Order of two Bloch levels at Γ in a body-centred cubic lattice with space group Ia3̄d

A particle in the infinite continuum has H = −∇² + V, with

V = −3 C₁ − C₂ + 0.8 C₃
C₁ = sin 2x cos y sin z + cyclic
C₂ = cos(2x + 2y) + cos(2x − 2y) + cyclic
C₃ = cos 4x + cos 4y + cos 4z

Lengths are in units of a/2π and energies of (2πħ/a)²/2m, for a cube of side a. Reciprocal vectors G = (h, j, l) have integer entries with h + j + l even, and |G|² = h² + j² + l².

At Bloch vector k = (0, 0, 0), sector A is even under (x, y, z) → (x + π, −y, z), and odd under (−z + π/2, y + π/2, −x + 3π/2) and (−x, y, z + π). Sector B is even under (−x, y, z + π), and odd under (−y + 3π/2, −x + π/2, z + π/2) and (x, y + π, −z). Bound their lowest levels, E_A and E_B, and Δ = E_B − E_A. “+ cyclic” adds the two images, under x → y → z → x, of all the terms before it in its sum.

Bounds are rounded outwards (lower ones down, upper ones up), and each term in a sum's upper bound is rounded up. Percentages, and bounds on Δ for this V, come from the printed numbers.

Term by term V ≥ −(3×3 + 1×6 + 0.8×3) = −17.4, and subdividing the cell proves V ≥ v = −6.91.

Sector A has symmetrized waves of kinetic energy 2, 6, 10, …, of which twelve are needed.

function | kinetic energy t | mean square
f₁ = sin x sin y − cos y cos z | 2 | 1/2
f₂ = cos 2x cos y cos z + sin x sin y cos 2z | 6 | 1/4
f₃ = sin 3x sin y + cos y cos 3z | 10 | 1/2
f₄ = sin x sin 3y + cos 3y cos z | 10 | 1/2
f₅ = sin 2x cos 2y sin 2z | 12 | 1/8
f₆ = cos 3x sin 2y sin z + cos x sin 2y sin 3z | 14 | 1/4
f₇ = sin 3x sin y cos 2z − cos 2x cos y cos 3z | 14 | 1/4
f₈ = cos 2x cos 3y cos z − sin x sin 3y cos 2z | 14 | 1/4
f₉ = cos 4x cos y cos z − sin x sin y cos 4z | 18 | 1/4
f₁₀ = sin 3x sin 3y − cos 3y cos 3z | 18 | 1/2
f₁₁ = sin 5x sin y − cos y cos 5z | 26 | 1/2
f₁₂ = sin x sin 5y − cos 5y cos z | 26 | 1/2

C₁f₁ = −(1/4) f₁ − (1/4) f₂ − (1/4) f₄ − (1/2) f₅ − (1/4) f₆ + (1/4) f₈
C₂f₁ = (1/2) f₁ − 2 f₂ − (1/2) f₃ − (1/2) f₄ + f₇ − f₈ + (1/2) f₁₀
C₃f₁ = −(1/2) f₃ − (1/2) f₄ − f₉ + (1/2) f₁₁ + (1/2) f₁₂
Vf₁ = 0.25 f₁ + 2.75 f₂ + 0.1 f₃ + 0.85 f₄ + 1.5 f₅ + 0.75 f₆ − f₇ + 0.25 f₈ − 0.8 f₉ − 0.5 f₁₀ + 0.4 f₁₁ + 0.4 f₁₂

So f₁ has energy θ = 2 + 0.25 = 2.25, and squared couplings (after normalization) w₂ = 2.75²/2 = 3.78125, w₃ = 0.1² = 0.01, w₄ = 0.85² = 0.7225, w₅ = 1.5²/4 = 0.5625, w₆ = 0.75²/2 = 0.28125, w₇ = 1²/2 = 0.5, w₈ = 0.25²/2 = 0.03125, w₉ = 0.8²/2 = 0.32, w₁₀ = 0.5² = 0.25, w₁₁ = 0.4² = 0.16 and w₁₂ = 0.4² = 0.16. Orthogonal to f₁, H ≥ t + v ≥ 6 − 6.91 = −0.91. By the Schur complement, any E below −0.91 with Σ w/(t + v − E) ≤ θ − E is a lower bound. At E = −1.92 the sum is 3.78125/1.01 + 0.7325/5.01 + 0.5625/7.01 + 0.8125/9.01 + 0.57/13.01 + 0.32/21.01 ≤ 3.744 + 0.147 + 0.081 + 0.091 + 0.044 + 0.016 = 4.123, and θ − E = 4.17, so E_A ≥ −1.92. Temple's inequality gives nothing from f₁, since −0.91, the bound on the sector's second level, doesn't exceed θ. V averages 0.275 in f₂, so f₁ + u f₂ has energy (2.25 + 2.75 u + 3.1375 u²)/(1 + 0.5 u²), and u = −0.57 gives E_A ≤ 1.47.

Sector B starts at t = 2, 4, 6, …, of which eleven are needed.

function | t | mean square
g₁ = cos x sin y | 2 | 1/4
g₂ = sin 2z | 4 | 1/2
g₃ = sin 2x cos y cos z + sin x sin 2y sin z | 6 | 1/4
g₄ = cos 2x sin 2z − cos 2y sin 2z | 8 | 1/2
g₅ = cos 3x sin y − cos x sin 3y | 10 | 1/2
g₆ = cos 2x cos 2y sin 2z | 12 | 1/8
g₇ = sin 3x sin 2y sin z − sin 2x cos 3y cos z | 14 | 1/4
g₈ = cos 3x sin y cos 2z + cos x sin 3y cos 2z | 14 | 1/4
g₉ = cos 3x sin 3y | 18 | 1/4
g₁₀ = cos x sin y cos 4z | 18 | 1/8
g₁₁ = cos 5x sin y + cos x sin 5y | 26 | 1/2

C₁g₁ = (1/4) g₂ + (1/4) g₃ + (1/4) g₄ − (1/4) g₆ + (1/4) g₇
C₂g₁ = −(1/2) g₁ − (1/2) g₅ + g₈ + (1/2) g₉
C₃g₁ = (1/2) g₅ + g₁₀ + (1/2) g₁₁
Vg₁ = 0.5 g₁ − 0.75 g₂ − 0.75 g₃ − 0.75 g₄ + 0.9 g₅ + 0.75 g₆ − 0.75 g₇ − g₈ − 0.5 g₉ + 0.8 g₁₀ + 0.4 g₁₁

Here θ = 2 + 0.5 = 2.5, and w₂ = 0.75²×2 = 1.125, w₃ = 0.75² = 0.5625, w₄ = 0.75²×2 = 1.125, w₅ = 0.9²×2 = 1.62, w₆ = 0.75²/2 = 0.28125, w₇ = 0.75² = 0.5625, w₈ = 1² = 1, w₉ = 0.5² = 0.25, w₁₀ = 0.8²/2 = 0.32 and w₁₁ = 0.4²×2 = 0.32. E must stay below 4 − 6.91 = −2.91. At E = −3.16 the sum is 1.125/0.25 + 0.5625/2.25 + 1.125/4.25 + 1.62/6.25 + 0.28125/8.25 + 1.5625/10.25 + 0.57/14.25 + 0.32/22.25 ≤ 4.500 + 0.250 + 0.265 + 0.260 + 0.035 + 0.153 + 0.040 + 0.015 = 5.518, and θ − E = 5.66, so E_B ≥ −3.16. Temple fails, as −2.91 ≤ θ. V averages −0.4 in g₂, so g₁ + u g₂ has energy (2.5 − 3 u + 7.2 u²)/(1 + 2 u²), and u = 0.43 gives E_B ≤ 1.86.

So far −4.63 ≤ Δ ≤ 3.78, which leaves the order open. Now let P project on a sector's n functions of least kinetic energy, listed above or not. Ritz's upper bound ignores the rest. Schur's lower bound keeps the couplings to them, but lowers V to −6.91 among them. Aronszajn's lowers W = V + 6.91 ≥ 0 to WP(PWP)⁻¹PW, and also bounds the second level, which Temple's inequality needs.

sector | n | Ritz (upper) | Schur | Aronszajn | Temple | (upper − best lower)/splitting | time
A | 1 | 2.25 | −1.91 | −1.44 | no bound | 1412% | 4 ms
A | 4 | 1.34 | 0.99 | 1.02 | 0.73 | 122% | 5 ms
A | 11 | 1.206 | 1.160 | 1.163 | 1.069 | 16% | 5 ms
A | 26 | 1.1756 | 1.1737 | 1.1738 | 1.1644 | 0.69% | 7 ms
A | 58 | 1.174109 | 1.174096 | 1.174096 | 1.173968 | 0.0050% | 12 ms
A | 129 | 1.17409764 | 1.17409757 | 1.17409757 | 1.17409650 | 2.7×10⁻⁵% | 37 ms
B | 1 | 2.50 | −3.16 | −2.97 | no bound | 2093% | 4 ms
B | 3 | 1.42 | −0.02 | 0.19 | no bound | 471% | 5 ms
B | 9 | 1.04 | 0.85 | 0.86 | 0.13 | 69% | 5 ms
B | 20 | 0.923 | 0.910 | 0.911 | 0.804 | 4.6% | 6 ms
B | 44 | 0.91310 | 0.91273 | 0.91274 | 0.90681 | 0.14% | 9 ms
B | 99 | 0.9127785 | 0.9127768 | 0.9127768 | 0.9127281 | 0.00065% | 26 ms

Hence −0.26132084 ≤ Δ ≤ −0.26131907, and B is lower. Among all the levels at this k (uncertified), E_A is shared by bands 9 to 11 and E_B is shared by bands 6 to 8.

First-order perturbation theory gives Δ = 0.25, with the wrong sign. Second order gives 2.25 − 3.78125/4 − 0.7325/8 − 0.5625/10 − 0.8125/12 − 0.57/16 − 0.32/24 ≈ 1.040 for A, which is provably too low, by about 51% of |Δ|. For B it gives 2.5 − 1.125/2 − 0.5625/4 − 1.125/6 − 1.62/8 − 0.28125/10 − 1.5625/12 − 0.57/16 − 0.32/24 ≈ 1.200, which is provably too high, by about 110% of |Δ|.

With λV in place of V, the two unrounded second-order sums predict Δ ≈ 0.25 λ − 0.090625 λ².

λ | predicted | certified Δ
−1 | −0.341 | [−0.131, −0.130]
0.25 | 0.0568 | [0.0482, 0.0483]
0.5 | 0.102 | [0.0331, 0.0332]
1 | 0.159 | [−0.262, −0.261]
2 | 0.138 | [−1.34, −1.33]
4 | −0.450 | [−3.73, −3.72]

By continuity the two levels cross between λ = 0.5 and 1.